Frustrated array of π junctions on the trellis lattice: moment bootstrap

On the infinite trellis lattice (the 3.3.3.4.4 tiling, of ladders joined by zigzag bonds), each site has a phase θ and an integer charge n = −i∂/∂θ. A site has 2 leg bonds, 1 rung bond and 2 zigzag bonds. With θ_ij = θ_i − θ_j,
H = ½ Σ n_i² + 0.1 Σ_leg cos θ_ij + 0.05 Σ_rung cos θ_ij + 0.2 Σ_zigzag cos θ_ij.
Bound the ground-state energy per site, e.

Bounds and proved ranges are rounded outwards (lower ends down, upper ends up). Gaps come from the rounded bounds.

A first lower bound is an uncertainty relation. Let C + iS = −0.1 Σ_leg exp i(θ − θ_j) − 0.05 exp i(θ − θ_rung) − 0.2 Σ_zigzag exp i(θ − θ_j) around a site, so that C² + S² ≤ 0.4225. For A = n − i(2/3)S, A†A ≥ 0 reads n² ≥ (2/3)C − (4/9)S². A site's energy is at least ½n² − ½C ≥ (2/9)C² − (1/6)C − 169/1800, so e ≥ −0.126.

Trial states give the upper bounds 0 from mean-field theory, which has n = 0; −0.0147 from a product of clusters of 4 sites.

The bootstrap works with the moments of a large periodic lattice's ground state, which stays a ground state when averaged over the space group, complex conjugation, the global phase and (θ, n) → (−θ, −n). Let 1 be a neighbour of site 0 across a leg bond, 2 be a neighbour across a rung bond and 3 be a neighbour across a zigzag bond, with a prime for another such neighbour, and average over the choices. Products are Weyl-ordered. Then
e = ½⟨n²⟩ + 0.1⟨cos(θ₀ − θ₁)⟩ + 0.025⟨cos(θ₀ − θ₂)⟩ + 0.2⟨cos(θ₀ − θ₃)⟩.
Minimizing this under constraints that the ground state obeys gives a lower bound. For any operators O, the matrix ⟨O†O′⟩ is positive (positivity), and ⟨[H, O]⟩ = 0 (stationarity). As no O can lower the energy, the matrix G(O, O′) = ½⟨O†[H, O′] + O′†[H, O]⟩ is positive too (stability). For example,
⟨[H, n₀ exp i(θ₀ − θ₁)]⟩ = 0.05 + 0.05⟨cos(θ₁ − θ₁′)⟩ + 0.025⟨cos(θ₁ − θ₂)⟩ + 0.2⟨cos(θ₁ − θ₃)⟩ − ⟨n₀n₁ cos(θ₀ − θ₁)⟩ + ⟨n₀² cos(θ₀ − θ₁)⟩ − 0.05⟨cos(2θ₀ − 2θ₁)⟩ − 0.05⟨cos(2θ₀ − θ₁ − θ₁′)⟩ − 0.025⟨cos(2θ₀ − θ₁ − θ₂)⟩ − 0.2⟨cos(2θ₀ − θ₁ − θ₃)⟩ = 0
⟨[H, n₀ exp i(θ₀ − θ₂)]⟩ = 0.025 + 0.1⟨cos(θ₁ − θ₂)⟩ + 0.2⟨cos(θ₂ − θ₃)⟩ − ⟨n₀n₂ cos(θ₀ − θ₂)⟩ + ⟨n₀² cos(θ₀ − θ₂)⟩ − 0.025⟨cos(2θ₀ − 2θ₂)⟩ − 0.1⟨cos(2θ₀ − θ₁ − θ₂)⟩ − 0.2⟨cos(2θ₀ − θ₂ − θ₃)⟩ = 0
G(n, n) = −0.1⟨cos(θ₀ − θ₁)⟩ − 0.025⟨cos(θ₀ − θ₂)⟩ − 0.2⟨cos(θ₀ − θ₃)⟩
G(exp(iθ), exp(iθ)) = 1/2
G(n exp(iθ), n exp(iθ)) = 1/8 + (3/2)⟨n²⟩ − 0.1⟨cos(θ₀ − θ₁)⟩ − 0.025⟨cos(θ₀ − θ₂)⟩ − 0.2⟨cos(θ₀ − θ₃)⟩
G(exp(iθ), n exp(iθ)) = 1/4 + ⟨n²⟩

The first rung is positivity for the operators 1, n₀, and n_j and exp ±iθ_0j for the 5 neighbours j of site 0. Later rungs add stationarity and stability, which grow with the moments in use, and these groups of operators (not counting any that the first rung has):
phases (16 operators): exp iθ within two steps
far (44 operators): n and exp iθ_ij on bonds with an end within one step
two-step (40 operators): exp iθ_ik for two-step paths ijk that contain site 0
doubles (70 operators): exp 2iθ_ij on bonds at site 0, and exp ±i(θ_ji + θ_jk) for paths ijk that contain site 0
kicks (32 operators): exp iθ_i times 1, n_i, n_j or exp iθ_ij on the same bonds
currents (20 operators): n_i exp ±iθ_ij there
Each dual certificate is checked in interval arithmetic. Its residual is controlled by a priori bounds from ⟨n²⟩ ≤ 0.66, which holds because e is at most the energy of n = 0.

Each row keeps the earlier constraints. Where there was a choice, the first column shows the gap that each candidate would leave, and the best was taken. Gaps to −0.0147 are relative to the best trial state's gain over the state n = 0, which is 0.0147.
gap if added | added | moments | largest matrix | e ≥ | gap | seconds (other candidates excluded)
– | first rung | 24 | 17 | −0.0531 | 261% | 0.01
phases 261%, far 244%, two-step 163%, doubles 148%, kicks 92%, currents 94%, stationarity 261%, stability 261% | kicks | 88 | 32 | −0.0282 | 92% | 0.03
phases 87%, far 92%, two-step 90%, doubles 92%, currents 92%, stationarity 86%, stability 91% | stationarity | 88 | 32 | −0.0273 | 86% | 0.04
phases 80%, far 86%, two-step 84%, doubles 86%, currents 86%, stability 84% | phases | 133 | 42 | −0.0265 | 80% | 0.05
far 80%, two-step 80%, doubles 80%, currents 80%, stability 73% | stability | 651 | 42 | −0.0255 | 73% | 0.7
far 73%, two-step 73%, doubles 69%, currents 66% | currents | 651 | 42 | −0.0244 | 66% | 0.6
far 63%, two-step 56%, doubles 56% | two-step | 979 | 77 | −0.0229 | 56% | 2
far 55%, doubles 50% | doubles | 1754 | 147 | −0.0221 | 50% | 8
– | far | 2557 | 185 | −0.0220 | 50% | 23
The last rung has 176 stationarity equations. Its gap is 63% without currents, 55% without two-step, 55% without doubles, 51% without stationarity, 51% without stability and still 50% without any one of far, phases or kicks.

Some optimal moments of the first and last rungs follow. They are uncertified, and quantities at an optimum use their unrounded values. Extremizing a moment on the last rung, with the energy held below the best trial state's, proves a range for it. A dash marks a first-rung moment that isn't in e, or a range that wasn't calculated.
moment | first rung | last rung | proved range
⟨n²⟩ | 0.061 | 0.041 | 0.028 to 0.086
⟨cos(θ₀ − θ₁)⟩ | −0.23 | −0.09 | −0.19 to 0.02
⟨cos(θ₀ − θ₂)⟩ | −0.35 | −0.10 | −0.23 to 0.08
⟨cos(θ₀ − θ₃)⟩ | −0.258 | −0.157 | –
⟨n₀n₁⟩ | – | −0.004 | –
⟨cos(2θ₀ − 2θ₁)⟩ | – | 0.001 | –
At the last optimum, G(exp(iθ), n exp(iθ))² ≤ G(exp(iθ), exp(iθ)) G(n exp(iθ), n exp(iθ)) reads 0.291² ≤ 0.500 × 0.229. In all, −0.0220 ≤ e ≤ −0.0147. Fitted to the last rung's moments, the operator A ≈ n₀ + 0.096i Σ_leg sin θ_0j + 0.068i Σ_rung sin θ_0j + 0.18i Σ_zigzag sin θ_0j + 0.0004i Σ_leg sin 2θ_0j − 0.0021i Σ_rung sin 2θ_0j + 0.005i Σ_zigzag sin 2θ_0j has ⟨A†A⟩ = 0.00083 before rounding, against 0.041 for its first term alone, so its square is a nearly tight constraint.

With kicks, stationarity, phases, stability and currents added, at other Josephson couplings:
factor | e ≥ | trial state's e | ⟨n²⟩
1/4 | −0.00155 | −0.00104 | 0.0027 to 0.0050
1/2 | −0.0062 | −0.0040 | 0.009 to 0.025
2 | −0.091 | −0.050 | 0.05 to 0.32
4 | −0.29 | −0.18 | 0.13 to 0.60